Error bounds on the C3–N4 π bond order in 1,2,4-oxadiazole

1,2,4-Oxadiazole, C₂H₂N₂O, is the planar ring O–N–CH–N–CH, numbered 1 to 5 in that order. The ring atoms lie on a circle in the yz plane, with z pointing from its centre to O1 and numbers increasing from +z towards +y, and outside bonds are radial. It has O1–N2 = 1.37, N2–C3 = 1.31, C3–N4 = 1.37, N4–C5 = 1.29, C5–O1 = 1.34 and C–H = 1.09 Å. Ĥ is the Coulomb Hamiltonian of 6 π electrons (30 more are frozen) in 5 orbitals: π₁² π₂² π₃² of Hartree–Fock (RHF) in cc-pVDZ, and the 2 virtual π combinations closest to the STO-3G space. Its rounded integrals define a finite-basis problem, not the continuum one. Energies are in mEh, with totals counted from E(RHF) = −260.609 Eh. The Fock levels are π₁ −689 (51% on O1), π₂ −472 (39% on N4), π₃ −408 (44% on N2), π₄ 193 (35% on C5) and π₅ 303. Percentages are uncertified weights of orbitals on atoms and, below, of vectors in excitations i → a of the RHF determinant (only the largest are listed).

ψ is the lowest of 50 ¹A′ states (in Cs), and A is the C3–N4 π bond order, ½(u†v + v†u) summed over spin, for their atomic p_x orbitals u and v. Operators are projected on these states. Atomic orbitals are the valence STO-3G functions, projected on the active orbitals and Löwdin-orthogonalized. Enclose ⟨A⟩ in ψ from the means E, a and standard deviations σ, Δ of Ĥ, A in trial states φ: the normalized Møller–Plesset wavefunctions through a given order. A sharp floor under the second level may be used. Bounds are rounded outwards. Widths are taken from the printed bounds; other table entries, intermediate steps and diagnostics use unrounded values.

As an exception, ratios quoted in the text come from the printed numbers. Bounds on sin θ are rounded up, and the worst-case cos θ down.

The one-electron matrix of A has the rounded eigenvalues −0.5, 0 (×3), 0.5. Filling the unrounded ones from either end with 3 pairs gives A₋ = −1 ≤ A ≤ A₊ = 1. Shell by shell, RHF gives 2×0.0777 (π₁) + 2×0.3055 (π₂) − 2×0.1458 (π₃) ≈ 0.475. The determinant's Δ² = 2×0.223² (π₃ → π₅) + 2×0.193² (π₂ → π₄) + 2×0.0937² (π₁ → π₄) + 2×0.0399² (π₂ → π₅) + 2×0.0374² (π₃ → π₄) ≈ 0.444², and its σ² = 219² is 19% π₂ π₃ → π₄ π₅, 17% π₃² → π₄² and 14% π₁ π₃ → π₄ π₅. The second ¹A′ level (44% π₂ → π₄), rounded down, is β = 274. A verified Cholesky factorization of Ĥ − β plus a rank-one term proves that only ψ lies below it (this step needs the whole matrix, and is not timed below).

Write ψ = φ cos θ + χ sin θ, with χ ⊥ φ. Any admixture of levels above β adds to the spread of φ's energy, so (Temple, Eckart) tan θ ≤ σ/(β − E), which for order 1 is 90.44/(274 + 44.9): at worst, sin θ = 0.2729 and cos θ = 0.9620. If B ⪰ 0 has mean b in φ, Cauchy–Schwarz gives ⟨B⟩ ≥ ⟨ψ|B|φ⟩²/b ≥ (b cos θ − Δ sin θ)²/b for a positive bracket (Weinhold). Here a = 0.468 and Δ = 0.4567. For B = A + 1 the bracket is 1.468×0.9620 − 0.4567×0.2729 = 1.288, so ⟨A⟩ ≥ −1 + 1.288²/1.468 > 0.12. For B = 1 − A the bracket is 0.532×0.9620 − 0.4567×0.2729 = 0.387, so ⟨A⟩ ≤ 1 − 0.387²/0.532 ≈ 0.72.

The same steps for each trial state, with the milliseconds taken to find it, give:
φ | dimension | ms | E | σ | a | Δ | sin θ ≤ | lower | upper
RHF | 1 | <0.1 | 0.0 | 219 | 0.475 | 0.444 | 0.624 | −0.49 | 0.97
order 1 | 28 | <0.1 | −44.9 | 90.4 | 0.468 | 0.457 | 0.273 | 0.12 | 0.72
order 2 | 50 | <0.1 | −53.1 | 44.3 | 0.457 | 0.471 | 0.135 | 0.30 | 0.59
order 3 | 50 | <0.1 | −55.1 | 22.8 | 0.449 | 0.480 | 0.0692 | 0.37 | 0.52
order 4 | 50 | 0.1 | −55.6 | 11.8 | 0.445 | 0.485 | 0.0357 | 0.408 | 0.480
order 6 | 50 | 0.1 | −55.7 | 2.97 | 0.442 | 0.489 | 0.00901 | 0.433 | 0.451
order 8 | 50 | 0.2 | −55.7 | 0.662 | 0.4416 | 0.490 | 0.00201 | 0.4396 | 0.4436

The RHF value, 0.47463, is first excluded by order 6, and order 8 proves that correlation in this space lowers ⟨A⟩ by 0.0310 to 0.0351. The width at order 8 is 12% of 0.0329, the distance from RHF's 0.4746 to the uncertified true 0.4417.

Diagonalization (uncertified) gives E₀ = −55.75 and ⟨A⟩ = 0.44172, and locates the slack. For some of the trial states, the table compares the bound on sin θ that an exact E₀ would allow with the true value, and then shows what the error χ is made of and how much it changes ⟨A⟩:
φ | E − E₀ | Eckart's √((E − E₀)/(β − E₀)) | true sin θ | χ | unsigned cosine of χ and (A − a)φ | linear term, sin 2θ ⟨χ, Aφ⟩ | ⟨A⟩ − a
order 1 | 11 | 0.19 | 0.13 | 80% doubles | 0.20 | −0.023 | −0.026
order 2 | 2.6 | 0.090 | 0.063 | 68% doubles | 0.24 | −0.014 | −0.015
order 3 | 0.66 | 0.045 | 0.032 | 61% doubles | 0.23 | −0.0070 | −0.0072
order 4 | 0.17 | 0.023 | 0.016 | 57% doubles | 0.19 | −0.0029 | −0.0030
order 6 | 0.0097 | 0.0055 | 0.0037 | 52% doubles | 0.062 | −0.00023 | −0.00023

At order 2, the bound on sin θ is 2.1 times the truth: it allows for an error only 330 above E₀, while the root-mean-square excitation is 700. For order 2, (A − a)φ is 91% singles and χ mainly doubles, and taking the two as parallel overstates the linear term 4.2-fold.

With order 8's sin θ ≤ 0.00201, the same quantity at some other places is bounded too:
place | range | RHF | a | Δ | lower | upper
O1–N2 | [−1, 1] | 0.3377 | 0.3388 | 0.420 | 0.3371 | 0.3405
N2–C3 | [−1, 1] | 0.8431 | 0.7893 | 0.421 | 0.7876 | 0.7911
N4–C5 | [−1, 1] | 0.8029 | 0.7707 | 0.406 | 0.7690 | 0.7723
C5–O1 | [−1, 1] | 0.4955 | 0.4637 | 0.451 | 0.4619 | 0.4656

This proves the order O1–N2 < C3–N4 < C5–O1 < N4–C5 < N2–C3.